Delsarte–Yudin bounds for 32 particles on a circle with the double-Gaussian potential exp(−1.5r²) − 0.5 exp(−4.5r²)

N = 32 classical particles lie on the unit circle in ℝ², and r is the chord between two. The energy E sums exp(−1.5r²) − 0.5 exp(−4.5r²) over all 496 pairs, and E₀ is its minimum. Particles may coincide.

Bounds are rounded outwards (lower ones down, upper ones up). Gaps and the slack on the trial come from the printed bounds.

Write exp(−1.5r²) − 0.5 exp(−4.5r²) as f(t), with t = x·y = 1 − r²/2. For a pair at the angle θ put P_k(t) = cos kθ. By the addition theorem, each structure factor S_k = 1 + (1/16) Σ_pairs P_k(t) is a sum of squares. For h = Σ c_k P_k,
E = 512 c₀ − 16 h(1) + Σ_pairs (f − h) + 16 Σ_(k≥1) c_k S_k,
so E₀ ≥ 512 c₀ − 16 h(1) if h ≤ f and c₁, c₂, … ≥ 0. Numerically f = 0.176 + 0.266 P₁ + 0.117 P₂ + 0.0158 P₃ − 0.0210 P₄ − 0.0232 P₅ − 0.0155 P₆ + … The negative P₄ term rules out h = f.

Linear programs find h, and interval arithmetic proves h ≤ f. The dual optimum (uncertified) gives a particle w partners at each contact point t, and its first negative S_k shows the least degree worth trying next.
degree | t (w) with w ≥ 0.01 | f(t) | lower bound | next S_k ≤ −0.002 (k ≤ 32) | seconds
1 | −0.032 (31) | 0.045 | 22.3 | S₂ = −30 | 0.04
2 | −1 (10), 0.339 (18.1), 1 (2.9) | 0.002, 0.136, 0.5 | 63.01 | S₃ = −22 | 0.02
3 | −0.898 (10.3), 0.128 (14.2), 1 (6.4) | 0.003, 0.073, 0.5 | 68.716 | S₆ = −12 | 0.04
6 | −1 (5), −0.763 (5.6), 0.13 (13.9), 1 (6.5) | 0.002, 0.005, 0.073, 0.5 | 68.827 | S₇ = −9.7 | 0.03
8 | −0.96 (8.3), −0.45 (3), 0.13 (13.2), 1 (6.6) | 0.003, 0.013, 0.073, 0.5 | 68.930 | S₁₀ = −3.6 | 0.04
11 | −0.962 (7.9), −0.74 (0.88), −0.396 (2.7), 0.14 (13), 1 (6.5) | 0.003, 0.005, 0.015, 0.076, 0.5 | 68.940 | S₁₂ = −1.9 | 0.05
15 | −0.968 (7.4), −0.873 (1), −0.565 (1.1), −0.334 (2.1), 0.134 (12.9), 1 (6.6) | 0.003, 0.004, 0.009, 0.018, 0.074, 0.5 | 68.943 | S₁₆ = −3.9 | 0.05
20 | −1 (0.29), …, −0.383 (2.4), −0.158 (0.36), 0.13 (12.9), 1 (6.6) | 0.002, …, 0.016, 0.031, 0.073, 0.5 | 68.944 | S₂₃ = −1.5 | 0.07
32 | −1 (0.13), …, −0.27 (0.39), −0.038 (0.22), 0.129 (12.8), 1 (6.6) | 0.002, …, 0.022, 0.044, 0.073, 0.5 | 68.944 | – | 0.1

The best of 300 descents puts the particles on 4 sites, to within r = 0.02: 4 sites holding 8. Pairs of sites lie at t = −1 (×2), 0 (×4). Its S_k start 0, 0, 0, 32, 0, 0. Its verified energy gives 68.944 ≤ E₀ ≤ 69.047. Random positions average 87.06, so the correlation energy (the amount that the upper bound saves) is 18.01. Relative to the correlation energy, the gap is 260% at degree 1, 34% at 2, 1.8% at 3, 1.2% at 6, 0.65% at 8, 0.59% at 11, 0.58% at 15, 0.57% at 20 and 0.57% at 32.

A short certificate is exactly
h = 0.150249 + 0.22577 P₁ + 0.09916 P₂ + 0.02203 P₃ + 0.00177 P₆ + 0.00102 P₇,
with h ≤ f proved on 13 subintervals. It has h(1) = 0.499999 against f(1) = 0.5, so E₀ ≥ 68.927. Its slack on the trial is 0.120. From unrounded values, the S_k supply under 0.1% of that. The table shares out the rest, assigning the trial's pairs to the nearest local minimum of f − h.
t | P₁, P₂, P₃, P₆, P₇ | f | h | pairs | share of slack
−0.961 | −0.961, 0.847, −0.667, −0.11, 0.381 | 0.002786 | 0.002776 | 128 | 12.8%
−0.451 | −0.451, −0.593, 0.986, 0.945, −0.133 | 0.012867 | 0.012864 | 0 | 0%
0.13 | 0.13, −0.966, −0.381, −0.709, −0.791 | 0.073336 | 0.073330 | 256 | 87.1%
1 | 1, 1, 1, 1, 1 | 0.500000 | 0.499999 | 112 | 0.1%

The same h gives E₀ ≥ 0.0751245N² − 0.2499995N for every N.
N | lower | trial's sites × occupancy | upper
30 | 60.112 | 2×8 + 2×7 | 60.417
31 | 64.444 | 3×8 + 1×7 | 64.706
32 | 68.927 | 4×8 | 69.047
33 | 73.560 | 1×9 + 3×8 | 73.840
34 | 78.343 | 2×9 + 2×8 | 78.679

Must particles come close? If all pairs have r ≥ r₀, h ≤ f is only needed there, and degree 32 gives E ≥ 68.998 for r₀ = 0.02 and E ≥ 69.282 for r₀ = 0.05. The last exceeds the upper bound, so every ground state has a pair with r < 0.05.